Sums of squares for the gap of a qutrit chain with a matrix-product ground state

On an infinite chain with the states |0⟩, |1⟩, |2⟩, Ω has amplitudes ⋯A(s₁)A(s₂)⋯, where
A(0) = [[2,0,0], [1,0,0], [0,0,0]]
A(1) = [[1,1,0], [0,0,0], [1,−2,0]]
A(2) = [[0,0,1], [0,0,0], [0,0,−2]]
In H = Σhᵢ, each h projects 3 adjacent sites on the kernel of their density matrix in Ω. Bound the bulk gap Δ.

All bounds are rounded outwards (lower ones down, upper ones up). The percentage width comes from the printed bounds, as does the percentage after “at least”, which is rounded down.

The entries of A(s₁)A(s₂)A(s₃) give the 3-site states that occur in Ω:
(1,1): 8|000⟩ + 4|001⟩ + 6|010⟩ + 2|011⟩ + 2|021⟩ + 6|100⟩ + 3|101⟩ + 3|110⟩ + |111⟩ + |121⟩ + |211⟩ − 2|221⟩
(1,2): 4|001⟩ + 2|011⟩ − 4|021⟩ + 3|101⟩ + |111⟩ − 2|121⟩ + |211⟩ + 4|221⟩
(1,3): 4|002⟩ + 2|012⟩ − 4|022⟩ + 3|102⟩ + |112⟩ − 2|122⟩ + |212⟩ + 4|222⟩
(2,1): 4|000⟩ + 2|001⟩ + 3|010⟩ + |011⟩ + |021⟩
(2,2): 2|001⟩ + |011⟩ − 2|021⟩
(2,3): 2|002⟩ + |012⟩ − 2|022⟩
(3,1): 3|110⟩ + |111⟩ + |121⟩ − 2|211⟩ + 4|221⟩
(3,2): |111⟩ − 2|121⟩ − 2|211⟩ − 8|221⟩
(3,3): |112⟩ − 2|122⟩ − 2|212⟩ − 8|222⟩
They span 9 of 27 dimensions. Products of length 3 span all 3×3 matrices and 4 sites have exactly 9 zero-energy states. So on any longer stretch those differ only by their end indices, and Ω is the infinite chain's only one. The range of h, split into the parts P that it does not mix, is the orthogonal complement, spanned by these orthogonal vectors (squared norms in brackets):
P₁: φ₁ = |020⟩ (1); φ₂ = |120⟩ (1); φ₃ = |200⟩ (1); φ₄ = |201⟩ (1); φ₅ = |202⟩ (1); φ₆ = |210⟩ (1); φ₇ = |220⟩ (1)
P₂: φ₈ = |001⟩ − |010⟩ + |021⟩ (3); φ₉ = 3|000⟩ − 2|001⟩ − 3|010⟩ + 2|011⟩ − |021⟩ (27); φ₁₀ = 6|000⟩ + 2|001⟩ − 3|010⟩ − 14|011⟩ − 5|021⟩ (270)
P₃: φ₁₁ = |002⟩ + |022⟩ (2); φ₁₂ = |002⟩ − 4|012⟩ − |022⟩ (18)
P₄: φ₁₃ = |101⟩ − |110⟩ + |121⟩ − |211⟩ (4); φ₁₄ = |101⟩ + |110⟩ − 4|111⟩ − |121⟩ − |211⟩ (20); φ₁₅ = 3|100⟩ − 2|101⟩ − 2|110⟩ − 2|121⟩ − 2|211⟩ + |221⟩ (26)
P₅: φ₁₆ = |102⟩ + |122⟩ − |212⟩ (3); φ₁₇ = |102⟩ + 2|112⟩ + 2|122⟩ + 3|212⟩ − |222⟩ (19); φ₁₈ = 37|102⟩ − 78|112⟩ − 2|122⟩ + 35|212⟩ − 18|222⟩ (9006)

The transfer map E(X) = ΣA(s)XA(s)ᵀ is [[5,1,0,1,1,0,1], [2,0,0,0,0,0,0], [1,−2,0,1,−2,0,−2], [2,0,0,0,0,0,0], [1,0,0,0,0,0,0], [1,1,0,−2,−2,0,−2], [1,−2,0,−2,4,0,4]] on X₁₁,X₁₂,X₁₃,X₂₁,X₂₂,X₃₁,X₃₃ and 0 on X₂₃ (likewise transposed). From (x + 1)x⁶(x − 4)(x − 6) = 0 its top eigenvalue is λ = 6, with left eigenvector L = diag(2, 1, 1) and right R = [[6,2,0], [2,1,0], [0,0,1]]. The next in modulus is 4, so the correlation length is 2.47.

Upper bound. Superpose, with phases zˣ = e^(ikx), the states in which site x has B in place of A, where B(0) = 0, B(1) = e₂₁ + e₂₂, B(2) = −2e₁₃ + e₂₃ + 4e₃₃ in matrix units eᵢⱼ. A term of H feels only the copies with B under it, and each φ with N ≠ 0 contributes:
φ | N = ⟨φ|BAA + zABA + z²AAB⟩ | tr(N†LNR)/‖φ‖²
φ₈ | −4ze₁₁ + 8ze₁₂ − 2ze₂₁ + 4ze₂₂ | 24
φ₉ | (4z+4z²)e₁₁ + (−8z+4z²)e₁₂ + (2z+2z²)e₂₁ + (−4z+2z²)e₂₂ | 52/3 + (16/3) cos k
φ₁₀ | (20z−28z²)e₁₁ + (−40z−28z²)e₁₂ + (10z−14z²)e₂₁ + (−20z−14z²)e₂₂ | 1178/15 − (56/3) cos k
φ₁₁ | 8ze₁₃ + 4ze₂₃ | 72
φ₁₂ | (−8z−8z²)e₁₃ + (−4z−4z²)e₂₃ | 16 + 16 cos k
φ₁₃ | (2−4z+2z²)e₁₁ + (2+2z+2z²)e₁₂ + (−4+2z−4z²)e₃₁ + (−4+8z−4z²)e₃₂ | 204 − 264 cos k + 132 cos 2k
φ₁₄ | (2−2z²)e₁₁ + (2−6z−2z²)e₁₂ + (−4+6z−8z²)e₃₁ + (−4−8z²)e₃₂ | 336/5 − (288/5) cos k + (132/5) cos 2k
φ₁₅ | (8+4z²)e₁₁ + (−4−12z+4z²)e₁₂ + (−16+12z−8z²)e₃₁ + (8−8z²)e₃₂ | 1920/13 − (2304/13) cos k + 96 cos 2k
φ₁₆ | (2+2z+2z²)e₁₃ + (−4+8z−4z²)e₃₃ | 40 − 32 cos k + 16 cos 2k
φ₁₇ | (2+14z−4z²)e₁₃ + (−4−4z+14z²)e₃₃ | 660/19 − (192/19) cos k − (144/19) cos 2k
φ₁₈ | (74+62z−148z²)e₁₃ + (−148−148z+62z²)e₃₃ | 12.23 + (1184/1501) cos k − 6.902 cos 2k
The sum 713.7 − 537.5 cos k + 255.9 cos 2k, over λ³tr(LR) = 3024, is the energy per site: 0.1429 at k = 0. Less their component −1/7 along Ω, copies 0,1,2,3 sites apart overlap by 20/49, 25/147, 185/882, 697/5292, and the Fourier sum of all overlaps is the squared norm per site, 674/343. So Δ ≤ 0.0728. The single mode Σₓe^(ikx)(Oₓ − ⟨O⟩)Ω with O = |2⟩⟨2| and k = 0 gives 0.103. Optimizing B on 1, 2, 3, 4 sites (18, 54, 162, 486 parameters, 2 s) gives Δ ≤ 0.0677, 0.0666, 0.0659, 0.0653 at k = 0.

Lower bounds. Let εₘ be the least nonzero level of m consecutive terms with open ends. Terms more than 2 apart commute, so their products are ≥ 0, and ‖h‖ ≤ 1. Squaring the block and adding its translates, as Knabe did, then gives Δ ≥ (mεₘ − 2²)/(m − 2), which no length below makes positive. More flexibly, a semidefinite program makes Σᵢⱼhᵢhⱼ/(m − |i − j|) − γΣhᵢ/m + Y⊗1 − 1⊗Y ≥ 0 on the block, where Y acts on the excited states of m − 1 terms, within each class of strings that they connect. Over all translates Y cancels and only distant products are missing, so H² ≥ γH and Δ ≥ γ.
m | largest matrix | εₘ ≥ | unknowns in Y | γ | seconds
3 | 55 | 0.2474 | 365 | 0.00939 | 0.3
4 | 144 | 0.1571 | 2984 | 0.0221 | 8
5 | 377 | 0.1115 | – | not run | 0.3

What mattered at m = 3. Each version of that inequality is limited by a worst block state (uncertified), whose products at distance 0, 1, … add up to about the best γ, in units of its energy. With Y = 0 it has 28, 47, 25% of its energy on successive terms, whereas Y forces equal shares.
version | % of its energy in the leading parts of h | products by distance | γ
Y = 0 | P₅: 66, P₄: 19, P₃: 8, P₁: 7, the rest: <1 | 1.000, −1.093, −0.067 | none
full | P₅: 45, P₄: 26, P₃: 21, P₁: 6, the rest: 2 | 1.0000, −0.9462, −0.0444 | 0.00939
The best trial state puts 5, 19, 27, 34, 15% of its energy in P₁, P₂, P₃, P₄, P₅.

So 0.0221 ≤ Δ ≤ 0.0653, a width of 66% of the upper bound. The level ε₅ exceeds Δ by at least 70%. A ring of 9 sites has gap 0.0435 (uncertified).